Weighted cluster bounds for the spinless t–V model on a chain with triangles and five sites per cell at n = 1/2

Spinless fermions move on an infinite one-dimensional lattice with sites A, B, C, D and E in each cell. Each cell's bonds, with the far end's cell offset in brackets, are of four types:
  α: A–C, C–D
  β: B–C, C–E
  γ: B–E
  δ: E–B(1)
Coordination numbers are 1 for A and D, 3 for B and E, and 4 for C.

  H = Σ_bonds [−t T_ij + V q_i q_j],

with T_ij = c†_i c_j + h.c. and q_i = n_i − ½. Here t = 1 and V = 1. There are n = 1/2 fermions per site, or 5/2 per cell, and e is the ground-state energy per site. How well do clusters of 2 to 14 sites bound e from below?

Bounds are rounded outwards (lower ones down, upper ones up). Unless stated otherwise, gaps and percentages come from the printed numbers.

Single bonds. First write H as a sum of two-site operators h.
  α, 2 per cell (1 = A, 2 = C): h = −T_12 + q_1 q_2. With N = 0 to 2 fermions the lowest levels are 0.25, −1.25 and 0.25.
  β, 2 per cell (1 = B, 2 = C): the same h as α.
  γ, 1 per cell (1 = B, 2 = E): the same h as α.
  δ, 1 per cell (1 = E, 2 = B): the same h as α.
The minima add, so e ≥ [2 × (−1.25) + 2 × (−1.25) − 1.25 − 1.25]/5 = −1.5000.

Upper bounds come from trial states. Uncorrelated sites, filled at random, have energy 0. A Hartree–Fock state in a doubled cell (densities that differ by up to 0.59 on equivalent sites) gives e ≤ −0.69817. Matrix-product states of bond dimension 16 and 40 give e ≤ −0.70434 and −0.70452. A gap is the distance from a lower bound to −0.70452, relative to the energy 0.70452 gained over the uncorrelated sites.

Anderson's clusters. Averaging a ground state over the lattice's symmetries keeps its energy and gives equivalent terms equal means. The equivalent sites are A ~ D and B ~ E. So if a cluster operator h has the same total coefficient, for each type of term, as one cell of H − μ Σ q_i, then 5e = ⟨h⟩, which is at least the lowest level λ of h over all sectors of particle number. Each bound has its own best μ, and a cluster's means refer to a mixture of the lowest states of h with the right density. Several clusters (I, II, …) may share h, and then their λ add. In equal sharing, each of them counts once for every symmetric copy that it has per cell. The table gives the lower bound on e when each total is shared equally, and when the shares are optimized. Sites are named by position, so B1 is site B of cell 1.
row | sites | shape | bonds | largest sector | equal weights | optimized | gap | seconds
(a) | B0 C0 E0; A0 C0 D0; C0 E0 B1 | triangle; path; path | 2β 1γ; 2α; 1β 1δ | 3 | −0.98821 | −0.93447 | 33% | <0.1
(b) | A0 B0 C0; B0 E0 B1 | path; path | 1α 1β; 1γ 1δ | 3 | −1.01169 | −1.01169 | 44% | <0.1
(c) | A0 B0 C0 E0; B0 C0 E0 B1 | triangle, one dangling site; triangle, one dangling site | 1α 2β 1γ; 2β 1γ 1δ | 6 | −1.03864 | −0.89155 | 27% | <0.1
(d) | B0 C0 E0 B1; A0 B0 C0 D0 | triangle, one dangling site; star | 2β 1γ 1δ; 2α 1β | 6 | −0.85733 | −0.78525 | 11% | <0.1
(e) | A0 B0 C0 E0 B1 | triangle, two dangling sites | 1α 2β 1γ 1δ | 10 | −0.89159 | −0.88923 | 26% | <0.1
(f) | A0 B0 C0 D0 E0 B1 | triangle, three dangling sites | 2α 2β 1γ 1δ | 20 | −0.75400 | −0.74647 | 6.0% | 0.1
(g) | A0 B0 C0 E0 B1 C1 E1 | two triangles, one dangling site | 1α 4β 2γ 1δ | 35 | −0.94561 | −0.88508 | 26% | 0.2
(h) | E0 A1 B1 C1 D1 E1 B2 | triangle, four dangling sites | 2α 2β 1γ 2δ | 35 | −0.74521 | −0.74424 | 5.6% | <0.1
(i) | A0 B0 C0 D0 E0 B1 C1 E1 | two triangles, two dangling sites | 2α 4β 2γ 1δ | 70 | −0.79837 | −0.73824 | 4.8% | 0.2
(j) | A0 B0 C0 D0 E0 A1 B1 C1 E1 | two triangles, three dangling sites | 3α 4β 2γ 1δ | 126 | −0.79039 | −0.73814 | 4.8% | 0.3
(k) | B0 C0 E0 A1 B1 C1 D1 E1 B2 | two triangles, three dangling sites | 2α 4β 2γ 2δ | 126 | −0.79980 | −0.72275 | 2.6% | 0.2
(l) | B0 C0 E0 A1 B1 C1 E1 B2 C2 E2 | three triangles, one dangling site | 1α 6β 3γ 2δ | 252 | −0.97328 | −0.86644 | 23% | 0.4
(m) | A0 B0 C0 D0 E0 A1 B1 C1 D1 E1 | two triangles, four dangling sites | 4α 4β 2γ 1δ | 252 | −0.74313 | −0.73631 | 4.5% | 0.2
(n) | A0 B0 C0 E0 A1 B1 C1 D1 E1 B2 C2 E2 | three triangles, three dangling sites | 3α 6β 3γ 2δ | 924 | −0.81495 | −0.71985 | 2.2% | 2
(o) | E0 A1 B1 C1 D1 E1 A2 B2 C2 D2 E2 B3 | two triangles, six dangling sites | 4α 4β 2γ 3δ | 924 | −0.73014 | −0.72021 | 2.2% | 0.8
(p) | B0 C0 E0 A1 B1 C1 D1 E1 B2 C2 E2 B3 C3 E3 | four triangles, two dangling sites | 2α 8β 4γ 3δ | 3432 | −0.81031 | −0.71564 | 1.6% | 8
(q) | B0 C0 E0 A1 B1 C1 D1 E1 A2 B2 C2 D2 E2 B3 | three triangles, five dangling sites | 4α 6β 3γ 3δ | 3432 | −0.76650 | −0.71410 | 1.4% | 4
With equal weights (c), (e), (g), (i), (j), (k), (l), (n), (p) and (q) each lose to some smaller cluster. Optimized, (k) with 9 sites beats every equal-weight row. At equal size, optimized (h) beats (g), (m) beats (l) and (q) beats (p) despite having fewer bonds.

Number the sites as listed, from 1. Row (a) has bonds β 12 23, γ 13 in I, α 12 23 in II and β 12, δ 23 in III. Its optimized weights, at μ = −0.14, round to
  h on I = −1.67(T_12 + T_23)/2 − T_13 + 2.07(q_1 q_2 + q_2 q_3)/2 + q_1 q_3 − 1.98(q_1 + q_3)/2 − 0.7 q_2.
  h on II = −2(T_12 + T_23)/2 + 2(q_1 q_2 + q_2 q_3)/2 + 0.28(q_1 + q_3)/2 + 0.95 q_2.
  h on III = −0.33 T_12 − T_23 − 0.07 q_1 q_2 + q_2 q_3 + 1.23 q_2 + 1.03 q_3 − 0.11 q_1.
With 0, 1, 2, … fermions the lowest levels are about 2.11, −1.605, −1.604, −0.57 on I; −0.12, −1.743, −1.739, 1.11 on II; −0.84, −1.328, −1.330, 1.31 on III. The proved minima give e ≥ [−1.60512 − 1.74269 − 1.32977]/5 ≥ −0.93552. A separate certificate, not shown, has less rounded coefficients, and its own minima over all particle numbers give −0.93447.

Row (d) has bonds β 12 23, γ 13, δ 34 in I and α 13 34, β 23 in II. Its optimized weights, at μ = −0.03, round to
  h on I = −0.28 T_12 − 0.76 T_23 − T_13 − T_34 + 0.35 q_1 q_2 + 1.78 q_2 q_3 + q_1 q_3 + q_3 q_4 − 0.29 q_1 − 0.02 q_3 + 0.37 q_4 − 0.25 q_2.
  h on II = −2(T_13 + T_34)/2 − 0.96 T_23 + 2(q_1 q_3 + q_3 q_4)/2 − 0.13 q_2 q_3 + 0.06(q_1 + q_4)/2 + 0.28 q_3.
The levels are about 1.13, −2.015, −2.013, −2.007, 0.94 on I; 0.30, −1.912, −1.913, −1.917, 0.64 on II. The proved minima give e ≥ [−2.01466 − 1.91714]/5 = −0.78636. A separate certificate with less rounded coefficients gives −0.78525.

Row (f) has bonds α 13 34, β 23 35, γ 25, δ 56. Its optimized weights, at μ = −0.04, round to
  h = −2(T_13 + T_34)/2 − 0.85 T_23 − 1.15 T_35 − T_25 − T_56 + 2(q_1 q_3 + q_3 q_4)/2 + 0.51 q_2 q_3 + 1.49 q_3 q_5 + q_2 q_5 + q_5 q_6 + 0.08(q_1 + q_4)/2 − 0.15 q_2 + 0.03 q_5 + 0.2 q_6 + 0.04 q_3.
The levels are about 1.40, −2.58, −3.735, −3.731, −3.730, −1.99, 1.60. The proved minimum gives e ≥ −3.73468/5 ≥ −0.74694. A separate certificate with less rounded coefficients gives −0.74647.

Row (k) has bonds α 46 67, β 12 23 56 68, γ 13 58, δ 35 89. In its certificate, at μ = −0.03, h is the sum over rows of the coefficient times the average of the operators.
operators | equal share | mean at equal shares (uncertified) | optimized coefficient, rounded
T_ij on β bonds, total −2:
  T_12 | 1/4 | 0.82 | −0.04
  T_23 | 1/4 | 0.45 | −0.21
  T_56 | 1/4 | 0.20 | −0.94
  T_68 | 1/4 | 0.19 | −0.81
T_ij on γ bonds, total −1:
  T_13 | 1/2 | 0.45 | −0.33
  T_58 | 1/2 | 0.45 | −0.67
T_ij on δ bonds, total −1:
  T_35 | 1/2 | 0.68 | −0.74
  T_89 | 1/2 | 0.85 | −0.26
q_i q_j on β bonds, total 2:
  q_1 q_2 | 1/4 | −0.16 | 0.04
  q_2 q_3 | 1/4 | −0.04 | 0.21
  q_5 q_6 | 1/4 | −0.02 | 0.82
  q_6 q_8 | 1/4 | −0.02 | 0.93
q_i q_j on γ bonds, total 1:
  q_1 q_3 | 1/2 | −0.04 | 0.29
  q_5 q_8 | 1/2 | −0.08 | 0.71
q_i q_j on δ bonds, total 1:
  q_3 q_5 | 1/2 | −0.14 | 0.58
  q_8 q_9 | 1/2 | −0.20 | 0.42
q_i on B and E, total 0.06:
  q_1 | 1/5 | −0.09 | −0.06
  q_3 | 1/5 | −0.09 | 0.08
  q_5 | 1/5 | 0.17 | 0.01
  q_8 | 1/5 | −0.07 | −0.04
  q_9 | 1/5 | 0.14 | 0.07
q_i on C, total 0.03:
  q_2 | 1/2 | −0.09 | −0.02
  q_6 | 1/2 | −0.01 | 0.05
The terms that leave no choice add −2(T_46 + T_67)/2 + 2(q_4 q_6 + q_6 q_7)/2 + 0.06(q_4 + q_7)/2.
The levels are about 1.42, −2.02, −3.15, −3.611, −3.616, −3.616, −3.614, −3.14, −1.66, 1.57. The proved minimum gives e ≥ −3.61647/5 ≥ −0.72330. A separate certificate with less rounded coefficients gives −0.72275. Equal weights let ⟨T_12⟩ exceed ⟨T_68⟩ by 0.63, and the optimum brings both to about 0.32.

Reweighting (k) gains 0.07705, or 81% of its gap at equal weights. By the unrounded bounds of separate runs, reweighting only T_ij gives 88% of that gain, only q_i q_j gives 47% and only q_i gives 19%. Reweighting all but T_ij gives 66%, all but q_i q_j gives 90% and all but q_i gives 96%.

The gap 0.01823 of (k) splits among the terms of H by the difference of their uncertified means:
term | coefficient per site | mean in the bound | in the best trial state | part of the gap
T_ij on α bonds | −0.4 | 0.6167 | 0.6174 | −0.0003
T_ij on β bonds | −0.4 | 0.3160 | 0.3101 | 0.0024
T_ij on γ bonds | −0.2 | 0.5772 | 0.5094 | 0.0136
T_ij on δ bonds | −0.2 | 0.6364 | 0.6392 | −0.0006
q_i q_j on α bonds | 0.4 | −0.1198 | −0.1202 | −0.0002
q_i q_j on β bonds | 0.4 | −0.0366 | −0.0362 | 0.0002
q_i q_j on γ bonds | 0.2 | −0.1010 | −0.0838 | 0.0034
q_i q_j on δ bonds | 0.2 | −0.1209 | −0.1223 | −0.0003

Result: −0.71410 ≤ e ≤ −0.70452, a gap of 1.4%. The lower bound comes from row (q), by a separate certificate that is not shown.